Anticommuting sets for the transverse-field Ising model on the complete bipartite graph of 2 + 3 sites

Each site has a spin ½ with Pauli matrices X, Y, Z, and a string is a product of these. Enclose the lowest eigenvalue E₀ of
  (a) H = −3Z₁Z₃ − 3Z₁Z₄ − 3Z₁Z₅ − 3Z₂Z₃ − 3Z₂Z₄ − 3Z₂Z₅ − 5X₁ − 5X₂ − 5X₃ − 5X₄ − 5X₅
  (b) H = −4Z₁Z₃ − 2Z₁Z₄ − 2Z₁Z₅ − 4Z₂Z₃ − 2Z₂Z₄ − 2Z₂Z₅ − X₁ − X₂ − X₃ − 5X₄ − 5X₅

Bounds are rounded outwards (lower ones down, upper ones up). Percentages come from the rounded numbers as printed.

(a) Giving each term its own lowest eigenvalue, E₀ ≥ −43. These terms anticommute:
  Z₁Z₃ with X₁, X₃
  Z₁Z₄ with X₁, X₄
  Z₁Z₅ with X₁, X₅
  Z₂Z₃ with X₂, X₃
  Z₂Z₄ with X₂, X₄
  Z₂Z₅ with X₂, X₅
A sum Σ aP of mutually anticommuting strings squares to Σ a², so it is at least −√(Σ a²). Splitting the terms into such groups,
  −5X₁ − 3Z₁Z₃ ≥ −√(25 + 9) = −√34
  −5X₂ − 3Z₂Z₄ ≥ −√(25 + 9) = −√34
  −5X₃ − 3Z₂Z₃ ≥ −√(25 + 9) = −√34
  −5X₄ − 3Z₁Z₄ ≥ −√(25 + 9) = −√34
  −5X₅ − 3Z₁Z₅ ≥ −√(25 + 9) = −√34
  −3Z₂Z₅ ≥ −3
and E₀ ≥ −3 − 5√34 ≥ −32.1548.

Putting a = ⟨P⟩ gives Σ⟨P⟩² ≤ 1 on any such set. These inequalities can be added with weights, even where the sets overlap. The weighted sets
  2 × {Z₁Z₃, X₁}
  3 × {Z₁Z₃, X₃}
  2 × {Z₂Z₃, X₂}
  3 × {Z₂Z₃, X₃}
  5 × {Z₁Z₄, X₄}
  4 × {Z₂Z₄, X₂}
  1 × {Z₂Z₄, X₄}
  4 × {Z₁Z₅, X₁}
  1 × {Z₁Z₅, X₅}
  5 × {Z₂Z₅, X₅}
add up to 5⟨Z₁Z₃⟩² + 5⟨Z₁Z₄⟩² + 5⟨Z₁Z₅⟩² + 5⟨Z₂Z₃⟩² + 5⟨Z₂Z₄⟩² + 5⟨Z₂Z₅⟩² + 6⟨X₁⟩² + 6⟨X₂⟩² + 6⟨X₃⟩² + 6⟨X₄⟩² + 6⟨X₅⟩² ≤ 30. By Cauchy–Schwarz, with each squared coupling divided by its coefficient in that sum,
  ⟨H⟩² ≤ 30·(9/5 + 9/5 + 9/5 + 9/5 + 9/5 + 9/5 + 25/6 + 25/6 + 25/6 + 25/6 + 25/6) = 949,
so E₀ ≥ −√949 ≥ −30.8059.

For an upper bound, start from the state with X₁ = X₂ = X₃ = X₄ = X₅ = 1. With c = cos θ and s = sin θ, U = exp(iθG/2) has U†PU = cP + i·sPG if P anticommutes with G. Apply U in turn for
  G = Z₁Y₃, c₁ = 24/25, s₁ = 7/25
  G = Z₁Y₄, c₂ = 24/25, s₂ = 7/25
  G = Y₂Z₄, c₃ = 24/25, s₃ = 7/25
  G = Z₁Y₅, c₄ = 24/25, s₄ = 7/25
Only products of the fixed strings have nonzero means in the starting state, so ⟨Z₁Z₃⟩ = s₁ = 7/25, ⟨Z₁Z₄⟩ = s₂ = 7/25, ⟨Z₁Z₅⟩ = s₄ = 7/25, ⟨Z₂Z₃⟩ = s₁s₂s₃ = 343/15625, ⟨Z₂Z₄⟩ = s₃ = 7/25, ⟨Z₂Z₅⟩ = s₂s₃s₄ = 343/15625, ⟨X₁⟩ = c₁c₂c₄ = 13824/15625, ⟨X₂⟩ = c₃ = 24/25, ⟨X₃⟩ = c₁ = 24/25, ⟨X₄⟩ = c₂c₃ = 576/625, ⟨X₅⟩ = c₄ = 24/25. This gives ⟨H⟩ = −3·(7/25) − 3·(7/25) − 3·(7/25) − 3·(343/15625) − 3·(7/25) − 3·(343/15625) − 5·(13824/15625) − 5·(24/25) − 5·(24/25) − 5·(576/625) − 5·(24/25) ≤ −26.9233.

Hence −30.8059 ≤ E₀ ≤ −26.9233, a gap of 14% of the trial energy's depth below the spectrum's mean (at 0). Numerically (uncertified) E₀ ≈ −28.3913, so the lower bound has 62% of the slack. In the numerical ground state the sets have Σ⟨P⟩² ≈ 0.81, 0.90, 0.81, 0.90, 0.90, 0.81, 0.90, 0.81, 0.90, 0.90. Equality in the bound would need, among other things, ⟨Z₁Z₃⟩ ≈ 0.58, ⟨Z₁Z₄⟩ ≈ 0.58 and ⟨Z₁Z₅⟩ ≈ 0.58, where that state has 0.44, 0.44 and 0.44.

(b) Term by term, E₀ ≥ −29. Grouping the terms,
  −X₁ − 4Z₁Z₃ ≥ −√(1 + 16) = −√17
  −X₂ − 2Z₂Z₄ ≥ −√(1 + 4) = −√5
  −X₃ − 4Z₂Z₃ ≥ −√(1 + 16) = −√17
  −5X₄ − 2Z₁Z₄ ≥ −√(25 + 4) = −√29
  −5X₅ − 2Z₂Z₅ ≥ −√(25 + 4) = −√29
  −2Z₁Z₅ ≥ −2
and E₀ ≥ −2 − √5 − 2√17 − 2√29 ≥ −23.2527.

The weighted sets
  3 × {Z₁Z₃, X₁}
  1 × {Z₁Z₃, X₃}
  3 × {Z₂Z₃, X₂}
  1 × {Z₂Z₃, X₃}
  3 × {Z₁Z₄, X₄}
  3 × {Z₂Z₄, X₄}
  3 × {Z₁Z₅, X₅}
  3 × {Z₂Z₅, X₅}
add up to 4⟨Z₁Z₃⟩² + 3⟨Z₁Z₄⟩² + 3⟨Z₁Z₅⟩² + 4⟨Z₂Z₃⟩² + 3⟨Z₂Z₄⟩² + 3⟨Z₂Z₅⟩² + 3⟨X₁⟩² + 3⟨X₂⟩² + 2⟨X₃⟩² + 6⟨X₄⟩² + 6⟨X₅⟩² ≤ 20. By Cauchy–Schwarz,
  ⟨H⟩² ≤ 20·(16/4 + 4/3 + 4/3 + 16/4 + 4/3 + 4/3 + 1/3 + 1/3 + 1/2 + 25/6 + 25/6) = 1370/3,
so E₀ ≥ −21.3698.

For an upper bound, take these blocks side by side (unnormalized, with Z = 1 on ↑):
  |↓↓⟩ on sites 1 and 3, with ⟨X₁⟩ = ⟨X₃⟩ = 0, ⟨Z₁⟩ = ⟨Z₃⟩ = −1, ⟨Z₁Z₃⟩ = 1
  |↓↑⟩ + 2|↓↓⟩ on sites 2 and 4, with ⟨X₂⟩ = 0, ⟨Z₂⟩ = −1, ⟨X₄⟩ = 4/5, ⟨Z₄⟩ = −3/5, ⟨Z₂Z₄⟩ = 3/5
  |↑⟩ + 2|↓⟩ on site 5, with ⟨X₅⟩ = 4/5, ⟨Z₅⟩ = −3/5
A term's mean is the product of its parts' means in the blocks. This gives ⟨H⟩ = −4 − 2·(−1)·(−3/5) − 2·(−1)·(−3/5) − 4·(−1)·(−1) − 2·(3/5) − 2·(−1)·(−3/5) − 5·(4/5) − 5·(4/5) = −104/5 = −20.8.

Hence −21.3698 ≤ E₀ ≤ −20.8, a gap of 2.7% of the trial energy's depth below the spectrum's mean (at 0). Numerically E₀ ≈ −21.0639, so the lower bound has 54% of the slack. In the ground state the sets have Σ⟨P⟩² ≈ 0.98, 0.97, 0.98, 0.97, 0.99, 0.99, 0.99, 0.99. Equality in the bound would need, among other things, ⟨X₃⟩ ≈ 0.47, ⟨X₁⟩ ≈ 0.31 and ⟨X₂⟩ ≈ 0.31, where that state has 0.16, 0.19 and 0.19.